Cutting planes from counting electrons and coupling spins: 8 electrons in 6 orbitals of sulfur trioxide with its S–O4 bond stretched to 2.90 Å

Sulfur trioxide (O₃S, SMILES O=S(=O)=O, with its heavy atoms numbered from the left), with its S–O4 bond stretched from 1.42 to 2.90 Å. Bond lengths in Å: O1–S, S–O3 1.42. We keep 8 electrons in 6 localized RHF/6-31G orbitals, and freeze the other 32. Filled in the mean field: 1 = σ(O1–S), 2 = sp(O3), 3 = π(O1–S), 4 = π(S–O3). Empty: 5 = π*(O1–S–O3), 6 = σ*(O1–S).

H = Σ h_pq E_pq + ½ Σ (pq|rs)(E_pq E_rs − δ_qr E_ps), where E_pq = a_p†a_q + b_p†b_q, and a and b annihilate up and down electrons. Our bounds are for this finite model, defined by these rounded integrals, with h_pq = h_qp, (pq|rs) = (qp|rs) = (rs|pq) and all others zero. Repulsion integrals under 3 were replaced by their mean field. All energies are in millihartree.
h11 = −4285, h22 = −3879, h33 = −3274, h44 = −3450, h55 = −3036, h66 = −2881, h12 = 27, h16 = −179, h26 = −2, h34 = 5, h35 = −91, h45 = −236
(11|11) = 807, (11|22) = 241, (11|33) = 589, (11|44) = 303, (11|55) = 443, (11|66) = 614, (22|22) = 857, (22|33) = 222, (22|44) = 609, (22|55) = 393, (22|66) = 289, (33|33) = 578, (33|44) = 273, (33|55) = 417, (33|66) = 491, (44|44) = 578, (44|55) = 417, (44|66) = 331, (55|55) = 434, (55|66) = 421, (66|66) = 529
(13|13) = 60, (14|14) = 4, (15|15) = 16, (16|16) = 147, (23|23) = 3, (24|24) = 87, (25|25) = 40, (26|26) = 14, (34|34) = 21, (35|35) = 125, (36|36) = 24, (45|45) = 125, (46|46) = 8, (56|56) = 23
(11|12) = −3, (11|16) = 121, (11|26) = 21, (11|35) = 99, (11|45) = −78, (22|12) = 6, (22|16) = −35, (22|26) = −36, (22|34) = −42, (22|35) = −69, (22|45) = 208, (33|16) = 109, (33|26) = 14, (33|34) = −16, (33|35) = 134, (33|45) = −70, (44|16) = −42, (44|26) = −13, (44|34) = −16, (44|35) = −70, (44|45) = 134, (55|16) = 10, (55|35) = 3, (55|45) = 3, (66|16) = 72, (66|26) = 11, (66|34) = 4, (66|35) = 56, (66|45) = −50
(12|16) = 7, (12|35) = 4, (13|14) = 4, (13|15) = 10, (13|25) = 5, (13|36) = 10, (13|46) = −12, (13|56) = 31, (14|15) = −6, (14|36) = −7, (14|46) = −4, (14|56) = 5, (15|36) = 18, (15|46) = 3, (16|26) = 4, (16|34) = −30, (16|35) = 104, (16|45) = −6, (23|24) = −16, (23|25) = −11, (24|25) = 57, (25|46) = −3, (26|34) = 3, (26|35) = 7, (26|45) = −13, (34|35) = −33, (34|45) = −33, (35|45) = −21, (36|46) = 3, (46|56) = −9

How far can a lower bound on the energy E of the lowest singlet be raised by linear inequalities that can be derived by hand, with no new matrix conditions? The variational 2-RDM (two-electron reduced density matrix) lower bound, or bootstrap, is a semidefinite program. Its unknowns are the one- and two-body moments (expectation values), and it minimizes ⟨H⟩ under conditions that the true state meets. The moments that it finds, the minimizer, need not be those of any state. They can be taken real, and averaged over spin rotations and the changes of orbitals' signs that leave H unchanged. We start with the sum rules ⟨N⟩ = 8, ⟨E_pq N⟩ = 8⟨E_pq⟩ and ⟨S²⟩ = 0, and with ⟨O†O⟩ ≥ 0 for every O that removes two electrons (the P condition), adds two (Q) or moves one (G). At each step we try several further conditions, and keep the cheapest that gains at least two thirds as much as the best.

For orbital 1, say, α1 = a1†a1, β1 = b1†b1, α1′ = 1 − α1, n1 = E11, m1 = 2 − n1, S1 is its spin, and z1, s1 and d1 project on zero, single and double occupation. A configuration lists the number of electrons in each orbital. The upper bound comes from a trial state, here the lowest singlet eigenvector, at −18427.999. Its main configurations, with their weights rounded down, are 222200 92.0%, 222020 2.3%, 220220 2.1%, 221120 1.3%, 121211 0.81%, 221210 0.41%. Numbers are computed in floating point unless they are called proved. Proved bounds are rounded outwards. Unproved energies and gains can be off by 1 in their last digit, as we round them so that they add up. Working uses the printed numbers, an expectation value given without working uses the unrounded moments, and a 0 may be a small number rounded.

Step 1. P, Q and G give −18429.989, which leaves a gap of 1.990. We show a few of the moments, rounded, in units of 10⁻⁴. We mostly pick ones that differ a lot from the trial state's, or that a test below depends on.
moment | meaning | trial state | minimizer
d6 | σ*(O1–S) doubly occupied | 32 | 44
z1 | σ(O1–S) empty | 28 | 34
m1n6 | holes in σ(O1–S) times electrons in σ*(O1–S) | 204 | 237
n5n6 | electrons in π*(O1–S–O3) times electrons in σ*(O1–S) | 115 | 204
S1·S5 | spin correlation of σ(O1–S) and π*(O1–S–O3) | 16 | 28
S5·S6 | spin correlation of π*(O1–S–O3) and σ*(O1–S) | −23 | −46
E61² | a pair from σ(O1–S) to σ*(O1–S) | −1045 | −1155
Against the trial state, the minimizer changes the terms of H that move no electrons by +3.38. Among the others, it saves most on moving a pair from σ(O1–S) to σ*(O1–S) (−1.61), then a pair from π(O1–S) to π*(O1–S–O3) (−1.50), then two electrons from σ(O1–S) and π(O1–S) to π*(O1–S–O3) and σ*(O1–S) (−0.81).

To find the numbered tests, we scan thousands of simple inequalities at the minimizer, and pick a few that it breaks, favouring short ones with a large estimated gain. For contrast, we sometimes add one that it meets.

(1) The spin of σ*(O1–S) can't pair fully with σ(O1–S) and π*(O1–S–O3) at once. They have spin j ≤ 1, and its product with a spin ½ is at least −(j + 1)/2. So S6·(S1 + S5) ≥ −s6.
⟨s6 + S1·S6 + S5·S6⟩ = 98 + (−61) + (−46) = −9, which is impossible. The trial state gives 10.1. Mixing in 9/19.1 ≈ 47% of the trial state would repair it, so alone it can close at most that much of the gap.

(2) X = α1′ + β5 − α6 takes integer values, so X(X − 1) ≥ 0.
⟨½X(X − 1)⟩ = ⟨α6 + α1′β5 − α1′α6 − β5α6⟩ = 93 + 43 − 79 − 66 = −9, which is impossible. The trial state gives 4.5. So alone it can close at most 9/13.5 ≈ 67% of the gap.

(3) W = 3 S1·S6 − 5 S1·S5 vanishes unless σ(O1–S) has an unpaired electron. If only orbital 6 has one too, W ≥ −9/4, and if only 5 has, W ≥ −5/4. If both have, W is −½ in the quartet and −3 or 4 in the doublets. So W ≥ −3 s1.
⟨3 s1 + 3 S1·S6 − 5 S1·S5⟩ = 3(90) + 3(−61) − 5(28) = −53, which is impossible. The trial state gives 9.4. So alone it can close at most 53/62.4 ≈ 85% of the gap.

A condition's cost is its number of Lagrange multipliers: one for an equation or inequality, and r(r + 1)/2 for each spin block with r rows, which makes 2034 for P, Q and G. Its gain is the rise in the bound when we add it and solve again.
condition | cost | gain
(1) alone | 1 | 0.056
(2) alone | 1 | 0.076
(3) alone | 1 | 0.104
(1) for every choice of orbitals | 60 | 0.075
(2) for every choice of orbitals | 60 | 0.076
(3) for every choice of orbitals | 120 | 0.142
We keep (3) alone, and the gap falls to 1.886.

Step 2.
moment | meaning | trial state | minimizer
m1n6 | holes in σ(O1–S) times electrons in σ*(O1–S) | 204 | 240
n5n6 | electrons in π*(O1–S–O3) times electrons in σ*(O1–S) | 115 | 203
S3·S6 | spin correlation of π(O1–S) and σ*(O1–S) | 16 | 28
S5·S6 | spin correlation of π*(O1–S–O3) and σ*(O1–S) | −23 | −41
E53² | a pair from π(O1–S) to π*(O1–S–O3) | −2832 | −2952

(4) X = β1′ + α2′ + α5 − β2′ − β6 takes integer values, so X(X − 1) ≥ 0.
⟨½X(X − 1)⟩ = ⟨β2′ + β6 + β1′α2′ − β1′β2′ + β1′α5 − β1′β6 − α2′β2′ + α2′α5 − β2′α5 − α2′β6 + β2′β6 − α5β6⟩ = 5 + 92 + 1 − 2 + 40 − 80 − 4 + 4 − 4 − 3 + 5 − 64 = −10, which is impossible. The trial state gives 7.8. So alone it can close at most 10/17.8 ≈ 56% of the gap.

(5) The spin of π(O1–S) can couple to σ*(O1–S) only while that holds one electron, and S3·S6 is −¾ in a singlet and ¼ in a triplet. So S3·S6 ≤ ¼ s6.
⟨¼ s6 − S3·S6⟩ = ¼(95) − 28 = −4.25, which is impossible. The trial state gives 7.5. So alone it can close at most 4.25/11.75 ≈ 36% of the gap.

condition | cost | gain
(4) alone | 1 | 0.070
(5) alone | 1 | 0.022
(2) alone | 1 | 0.127
(5) for every choice of orbitals | 30 | 0.022
(2) for every choice of orbitals | 60 | 0.127
The last addition has raised the gain of (2) from 0.076 to 0.127. We keep (2) alone, and the gap falls to 1.759.

Step 3. The unit is now 10⁻⁵.
moment | meaning | trial state | minimizer
d6 | σ*(O1–S) doubly occupied | 319 | 476
z2 | sp(O3) empty | 23 | 40
m4n6 | holes in π(S–O3) times electrons in σ*(O1–S) | 140 | 533
n5n6 | electrons in π*(O1–S–O3) times electrons in σ*(O1–S) | 1153 | 1754
E61² | a pair from σ(O1–S) to σ*(O1–S) | −10452 | −11251

(6) The spin of σ*(O1–S) can couple to sp(O3) only while that holds one electron. So S2·S6 ≥ −¾ s2.
⟨¾ s2 + S2·S6⟩ = ¾(26) + (−29) = −9.5, which is impossible. The trial state gives 1.6. So alone it can close at most 9.5/11.1 ≈ 86% of the gap.

(7) Let T = S1 + S2 + S6, the spin of σ(O1–S), sp(O3) and σ*(O1–S), and X = s1 − s2 − s6. If just 1 is singly occupied, X = 1 and a spin is left over, so T² ≥ ¾. Otherwise X ≤ 0. So T² ≥ ¾X.
⟨T² − ¾X⟩ = ⟨(3/2) s2 + (3/2) s6 + 2 S1·S2 + 2 S1·S6 + 2 S2·S6⟩ = (3/2)(26) + (3/2)(886) + 2(8) + 2(−618) + 2(−29) = 90, so it holds. The trial state gives 183.

(8) W = S1·S6 − S3·S6 vanishes unless σ*(O1–S) has an unpaired electron. If only orbital 1 has one too, W ≥ −¾, and if only 3 has, W ≥ −¼. If both have, W is 0 in the quartet and ±½√3 in the doublets. So, rounding down, W ≥ −⅞ s6.
⟨⅞ s6 + S1·S6 − S3·S6⟩ = ⅞(886) + (−618) − 227 ≈ −70, which is impossible. The trial state gives 47. So alone it can close at most 70/117 ≈ 60% of the gap.

A triangle inequality says that the probabilities of an occupation pattern on three spin orbitals and of its opposite have a nonnegative sum.
condition | cost | gain
(6) alone | 1 | 0.005
(8) alone | 1 | 0.018
(4) alone | 1 | 0.000
(5) alone | 1 | 0.000
(6) and (8) | 2 | 0.026
(6) for every choice of orbitals | 30 | 0.005
(7) for every choice of orbitals | 60 | 0.000
(8) for every choice of orbitals | 120 | 0.024
all triangle inequalities | 440 | 0.005
The last addition has cut the gain of (4) from 0.070 to 0.000. We keep (8) alone, and the gap falls to 1.741.

In one more step we solve with 4 conditions, but the one that we would keep narrows the gap by under 1%. We stop without it.

Erdahl's T1 condition is ⟨O†O + OO†⟩ ≥ 0 for any sum O of products of three annihilators. The three-body terms cancel. T2 is like T1, but for products of a creator followed by two annihilators. T2′ extends T2 by letting each of its two squares add its own single annihilators, on any of the same orbitals, to O.
These three additions cost 3, and close 13% of the gap. Leaving out each addition in turn would lose 0.148, 0.136 and 0.018. For comparison, P, Q and G would leave 1.231 with all of T1 at a cost of 2695, or 0.061 with all of T2′ at a cost of 30201. On top of all of T2′, our inequalities would add next to nothing.

For the conditions that we kept, the Lagrange multipliers write H as a constant plus terms with nonnegative expectation values (a sum-of-squares certificate, too long to print). Rounding them and the trial state, checking in exact arithmetic and rounding the result outwards proves −18429.740 ≤ E ≤ −18427.998.
Evaluating the certificate in the trial state shows where the remaining gap is, rounded so as to add up: 0.078 in P, 0.549 in Q, 0.978 in G, 0.035 in (3), 0.076 in (2) and 0.025 in (8).